The saturation field of the Hubbard model on the face-centred cubic lattice

Spin-½ electrons move on an infinite three-dimensional lattice. The bond vectors, in the lattice basis, are (1,0,0), (0,1,0), (0,0,1), (1,0,−1), (1,−1,0), (0,1,−1). Each site has twelve bonds.

  H = −Σ_bonds t T_ij + Σ_sites U d_i,

with T_ij = Σ_σ (c†_iσ c_jσ + h.c.), n_i = n_i↑ + n_i↓ and d_i = n_i↑ n_i↓. Here t = 1 and U = 16. There is n = 1 electron per site. A field adds −ω times the total Sᶻ. What is the least ω = ω_c at which the state with all spins up is a ground state?

Bounds are rounded outwards (lower ones down, upper ones up), and Lanczos's values of Δ up; a tiny safety margin can shift even round values. Percentages come from the printed bounds.

A lower bound on ω_c. The polarized state cannot hop, and is an eigenstate of H with energy 0 per site. If one flipped spin changes H by Δ, a dilute gas of them wins for ω < −Δ. Apply S⁻_i, summed over the cells R with phase exp(ik·R) at k = (0, π, π). Lanczos's recursion from this state has the diagonal elements 0, 16, 16, 16, 16 and squared couplings 32, 76, 1084/19, 356644/5149. Two vectors give Δ = 8 − √(64 + 32) ≤ −1.7979, and further ones −2.2682, −2.3857 and −2.4249.
A larger basis has every configuration, up to translation, that H reaches in a few steps from a flip within one site. With 147 of them, the lowest Δ is about 0.000 at k = (0, 0, 0), −0.769 at (0, 0, π/2), −1.578 at (0, 0, π), −1.096 at (0, π/2, π/2), −2.418 at (0, π, π), −1.168 at (2π/3, 2π/3, 2π/3) and −2.399 at (π, π/2, −π/2). At k = (0, π, π) the proved bounds are:
steps | configurations | ω_c is at least
1 | 13 | 1.9758
2 | 55 | 2.3397
3 | 147 | 2.4176
4 | 309 | 2.4364
5 | 561 | 2.4412
The flip can also fall apart. A hole at k = (0, π, π) changes H by at most −4.0000, and a distant down electron at k = (0, 0, 0) by at most 4.0000, which together prove nothing.

An upper bound. Spread the terms of one cell of H − ωSᶻ − μ Σ n_i over equivalent places in a cluster operator h. The whole is then a positive sum of symmetric copies of h, so if all spins up is lowest in each, it is an exact ground state. The table has the least ω for which this was proved, with each type of term's total shared equally and with the shares optimized. Sites are named by position, so 100 is the site at (1,0,0).
row | sites | bonds | equal weights | optimized | excess over 2.4412 | seconds
(a) | 000 001 | 1 | 17.299 | 17.299 | 609% | <0.1
(b) | 000 001 010 | 3 | 9.927 | 9.927 | 307% | <0.1
(c) | 000 001 010 100 | 6 | 7.226 | 7.226 | 196% | <0.1
(d) | 010 011 100 101 110 | 8 | 9.121 | 8.054 | 230% | 0.2
(e) | 001 002 010 011 101 | 8 | 8.645 | 6.780 | 178% | 0.3
(f) | 001 010 011 100 101 110 | 12 | 7.528 | 7.528 | 208% | 0.7
(g) | 011 012 021 101 110 111 | 11 | 8.301 | 6.142 | 152% | 1
(h) | 001 002 010 011 100 101 110 | 15 | 7.232 | 6.227 | 155% | 3
(i) | 011 012 020 021 101 110 111 | 14 | 7.798 | 5.891 | 141% | 3

Row (a), with sites numbered from 1 as listed, has bonds 12. At ω = 17.3 and μ = 3.355, take
  h = −6 T_12 + 16(d_1 + d_2)/2 − 3.355(n_1 + n_2)/2 − 17.3(Sᶻ_1 + Sᶻ_2)/2.
All spins up has −12.005. With Sᶻ lower by ½, 1, 3/2, … the lowest levels exceed that by about 0.003, 0.0009, 8.65, 17.30. So ω_c ≤ 17.3. The table's 17.299 has a separate certificate, not shown, with less rounded coefficients.

Row (b) has bonds 12 13 23. At ω = 9.93 and μ = 5.116, take
  h = −6(T_12 + T_13 + T_23)/3 + 16(d_1 + d_2 + d_3)/3 − 5.116(n_1 + n_2 + n_3)/3 − 9.93(Sᶻ_1 + Sᶻ_2 + Sᶻ_3)/3.
All spins up has −10.081. The levels exceed that by about 1.28, 0.001, 0.004, 3.31, 7.90, 9.93. So ω_c ≤ 9.93. The table's 9.927 has a separate certificate.

Row (e) has bonds 12 13 14 15 24 25 34 45. At ω = 6.78 and μ = 5.103, take
  h = −3.522(T_12 + T_15 + T_24 + T_45)/4 − 0.539(T_13 + T_34)/2 − 1.117 T_14 − 0.822 T_25 + 9.525(d_1 + d_4)/2 + 6.521(d_2 + d_5)/2 − 0.046 d_3 − 3.17(n_1 + n_4)/2 − 1.93(n_2 + n_5)/2 − 0.003 n_3 − 3.549(Sᶻ_1 + Sᶻ_4)/2 − 2.943(Sᶻ_2 + Sᶻ_5)/2 − 0.288 Sᶻ_3.
All spins up has −8.493. The levels exceed that by about 0.0008, 0.00001, 0.00001, 0.11, 0.47, 1.17, 2.17, 3.32, 5.87, 6.78. So ω_c ≤ 6.78.

Row (g) has bonds 12 13 14 15 16 23 26 36 45 46 56. At ω = 6.15 and μ = 5.002, take
  h = −4.072(T_12 + T_13 + T_14 + T_15 + T_26 + T_36 + T_46 + T_56)/8 − 1.101 T_16 − 0.827(T_23 + T_45)/2 + 10.275(d_1 + d_6)/2 + 5.725(d_2 + d_3 + d_4 + d_5)/4 − 3.458(n_1 + n_6)/2 − 1.544(n_2 + n_3 + n_4 + n_5)/4 − 3.168(Sᶻ_1 + Sᶻ_6)/2 − 2.982(Sᶻ_2 + Sᶻ_3 + Sᶻ_4 + Sᶻ_5)/4.
All spins up has −8.077. The levels exceed that by about 0.27, 0.001, 0.10, 0.17, 0.20, 0.58, 1.27, 1.89, 2.36, 3.15, 5.47, 6.15. So ω_c ≤ 6.15. The table's 6.142 has a separate certificate.

Row (i) is best, and equal weights reach only 7.226. Result: 2.4412 ≤ ω_c ≤ 5.891. So no larger complex can lie more than 3.4498 per flip below the best of the trial states. The upper bound comes from row (i), by a separate certificate that is not shown.